Heat-bath dynamics of sequences of 5 letters with forbidden neighbours

Each site of an infinite chain holds one of a, b, c, d, e. There may be no string be, cc, dd, eb or ee. All allowed configurations have equal weight. At rate 1 each site is redrawn given all the others. Bound the generator's gap Δ in equilibrium.

All bounds are rounded outwards (lower ones down, upper ones up). The percentage width comes from the printed bounds, as does the percentage after “at least”, which is rounded down.

Minus the generator is H = Σhᵢ, with projectors hᵢ = 1 − (conditional average over site i). In each context, with a dot for that site, the odds of a:b:c:d:e are
1:1:1:1:1 in a·a
1:1:1:1:0 in a·b b·a b·b
1:1:0:1:1 in a·c c·a c·c
1:1:1:0:1 in a·d d·a d·d
1:0:1:1:0 in a·e b·e e·a e·b e·e
1:1:0:1:0 in b·c c·b
1:1:1:0:0 in b·d d·b
1:1:0:0:1 in c·d d·c
1:0:0:1:0 in c·e e·c
1:0:1:0:0 in d·e e·d
The moves connect all fillings of 2 or more sites, so only constants are invariant.

Path coupling gives Δ ≥ κ if a one-site difference between two copies always heals faster, by κ, than it spreads. The same update rule extends to forbidden configurations, so the copies may pass through those. The difference heals at rate 1, and spreads at the total variation by which it shifts a neighbour's law. When the site beyond is a, b, c, d, e, that is:
difference | either side | worst total
a/b | 1/5, 0, 1/4, 1/4, 0 | 1/2
a/c | 1/5, 1/4, 0, 1/4, 1/3 | 2/3
a/d | 1/5, 1/4, 1/4, 0, 1/3 | 2/3
a/e | 2/5, 1/4, 1/2, 1/2, 0 | 1
b/c | 1/4, 1/4, 1/4, 1/3, 1/3 | 2/3
b/d | 1/4, 1/4, 1/3, 1/4, 1/3 | 2/3
b/e | 1/4, 1/4, 1/3, 1/3, 0 | 2/3
c/d | 1/4, 1/3, 1/4, 1/4, 1/2 | 1
c/e | 1/2, 1/3, 1/2, 2/3, 1/3 | 4/3
d/e | 1/2, 1/3, 2/3, 1/2, 1/3 | 4/3
So κ = 1 − 4/3 = −1/3, which fails.

On 2 free sites (in parentheses) between fixed ones, the slowest blocks of H are
a(20 fillings, from aa)a: eigenvalues 0, 0.610, 3/4, 0.842, 0.932, …
a(16 fillings, from aa)c (and 3 more with this spectrum): eigenvalues 0, 0.572, 0.815, 0.864, 1, …
b(10 fillings, from aa)e (and 1 more with this spectrum): characteristic polynomial x(6x − 5)(x − 1)(6x − 7)(x − 2)⁴(6x² − 12x + 5), eigenvalues 0, (6 − √6)/6, 5/6, 1, 7/6, …
c(12 fillings, from aa)c (and 1 more with this spectrum): characteristic polynomial x(2x − 1)(2x − 3)(x − 2)⁵(36x² − 69x + 32)(36x² − 75x + 38), eigenvalues 0, 1/2, (23 − √17)/24, (25 − √17)/24, (23 + √17)/24, …
c(13 fillings, from aa)d (and 1 more with this spectrum): eigenvalues 0, (11 − √13)/12, (13 − √13)/12, 1 (×2), (11 + √13)/12, …
e(aa,ac,ad,ca,cd,da,dc)e: [[8,−2,−2,−2,0,−2,0], [−2,7,−2,0,0,0,−3], [−2,−2,7,0,−3,0,0], [−2,0,0,7,−3,−2,0], [0,0,−3,−3,6,0,0], [−2,0,0,−2,0,7,−3], [0,−3,0,0,0,−3,6]]/6, eigenvalues 0, 1/2, 5/6, 7/6, 3/2, …

The transfer matrix on a, b, c, d, e is [[1,1,1,1,1], [1,1,1,1,0], [1,1,0,1,1], [1,1,1,0,1], [1,0,1,1,0]]. From (x + 1)(x⁴ − 3x³ − 5x² + 2x + 1) = 0 its top eigenvalue is 4.089, with eigenvector (1, 0.8441, 0.8035, 0.8035, 0.6376). Unrounded, these give P(a) = 0.293, P(b) = 0.209, P(c) = 0.189, P(d) = 0.189, P(e) = 0.119, which add up to 1 before rounding.

Upper bounds. A test function Σₓe^(ikx)uₓ gives Δ ≤ f/S, its Dirichlet form over its variance, per site. Below, [w] is 1 where the string w occurs and 0 elsewhere. For u = [e] at k = π, f sums probability × rate × |change|² over one direction of each move that contributes: a(e→a)a 0.01754 × 1/5 × 1; a(e→a)c 0.01409 × 1/4 × 1; a(e→a)d 0.01409 × 1/4 × 1; a(e→b)a 0.01754 × 1/5 × 1; a(e→b)c 0.01409 × 1/4 × 1; a(e→b)d 0.01409 × 1/4 × 1; a(e→c)a 0.01754 × 1/5 × 1; a(e→c)d 0.01409 × 1/4 × 1; a(e→d)a 0.01754 × 1/5 × 1; a(e→d)c 0.01409 × 1/4 × 1; c(e→a)a 0.01409 × 1/4 × 1; c(e→a)c 0.01132 × 1/4 × 1; c(e→a)d 0.01132 × 1/3 × 1; c(e→b)a 0.01409 × 1/4 × 1; c(e→b)c 0.01132 × 1/4 × 1; c(e→b)d 0.01132 × 1/3 × 1; c(e→d)a 0.01409 × 1/4 × 1; c(e→d)c 0.01132 × 1/4 × 1; d(e→a)a 0.01409 × 1/4 × 1; d(e→a)c 0.01132 × 1/3 × 1; d(e→a)d 0.01132 × 1/4 × 1; d(e→b)a 0.01409 × 1/4 × 1; d(e→b)c 0.01132 × 1/3 × 1; d(e→b)d 0.01132 × 1/4 × 1; d(e→c)a 0.01409 × 1/4 × 1; d(e→c)d 0.01132 × 1/4 × 1. S is the Fourier sum of the covariances at all distances, and both come from unrounded values. The best few distinct bounds from each length of string, with k the best multiple of π/2 or π/3 for each u:
u | mean | covariance at distance 0, 1, … | k | S | f | Δ ≤
[c] | 0.189 | 0.153, −0.0358, 0.00946 | π | 0.2514 | 0.1324 | 0.527
[e] | 0.119 | 0.105, −0.0142, 0.00718 | π | 0.154 | 0.0884 | 0.575
[c] − [d] | 0 | 0.379, −0.0926, 0.0226 | π | 0.6238 | 0.3250 | 0.522
[c] − [e] | 0.0701 | 0.304, −0.0784, 0.0258 | π | 0.5351 | 0.2475 | 0.463
[cd] | 0.0463 | 0.0442, −0.00214, 0.000626 | π | 0.0499 | 0.0630 | 1.27
[ce] | 0.0367 | 0.0354, −0.00135, 0.000848 | π | 0.0406 | 0.0496 | 1.23
Optimizing u on 2, 3, 4 sites (15, 62, 253 parameters, 0.3 s) gives Δ ≤ 0.386, 0.377, 0.377 at k = π.

Lower bounds. Let εₘ be the least nonzero level of m consecutive terms with the worst fixed boundary. Terms more than 1 apart commute, so their products are ≥ 0, and ‖h‖ ≤ 1. Squaring the block and adding its translates, as Knabe did, then gives Δ ≥ (mεₘ − 1)/(m − 1). Gosset and Mozgunov's weights j(m + 1 − j) on the terms give (25/21)(ε₄ − 1/5) at m = 4. More flexibly, a semidefinite program makes Σᵢⱼhᵢhⱼ/(m − |i − j|) − γΣhᵢ/m + Y⊗1 − 1⊗Y ≥ 0 on the block, where Y acts on the excited states of m − 1 terms, within each class of strings that they connect. Over all translates Y cancels and only distant products are missing, so H² ≥ γH and Δ ≥ γ.
m | largest matrix | εₘ ≥ | that boundary | Knabe | Gosset–Mozgunov | unknowns in Y | γ | seconds
2 | 20 | 1/2 | c…c | none | none | 101 | 0.205 | 0.2
3 | 82 | 0.4872 | c…d | 0.2308 | 0.26 | 2172 | 0.363 | 5
4 | 335 | 0.4494 | c…c | 0.265 | 0.296 | – | not run | 0.8

What mattered at m = 2. Each version of that inequality is limited by a worst block state (uncertified), whose products at distance 0, 1, … add up to about the best γ, in units of its energy.
version | % of its energy in the leading contexts | products by distance | γ
Y = 0 | a·e: 11, e·a: 11, a·c: 9, a·d: 9, the rest: 60 | 1.000, −1.000 | none
full | a·a: 15, a·c: 11, a·d: 11, c·a: 11, the rest: 52 | 1.000, −0.795 | 0.205

So 0.363 ≤ Δ ≤ 0.377, a width of 3.7% of the upper bound. The level ε₄ exceeds Δ by at least 19%.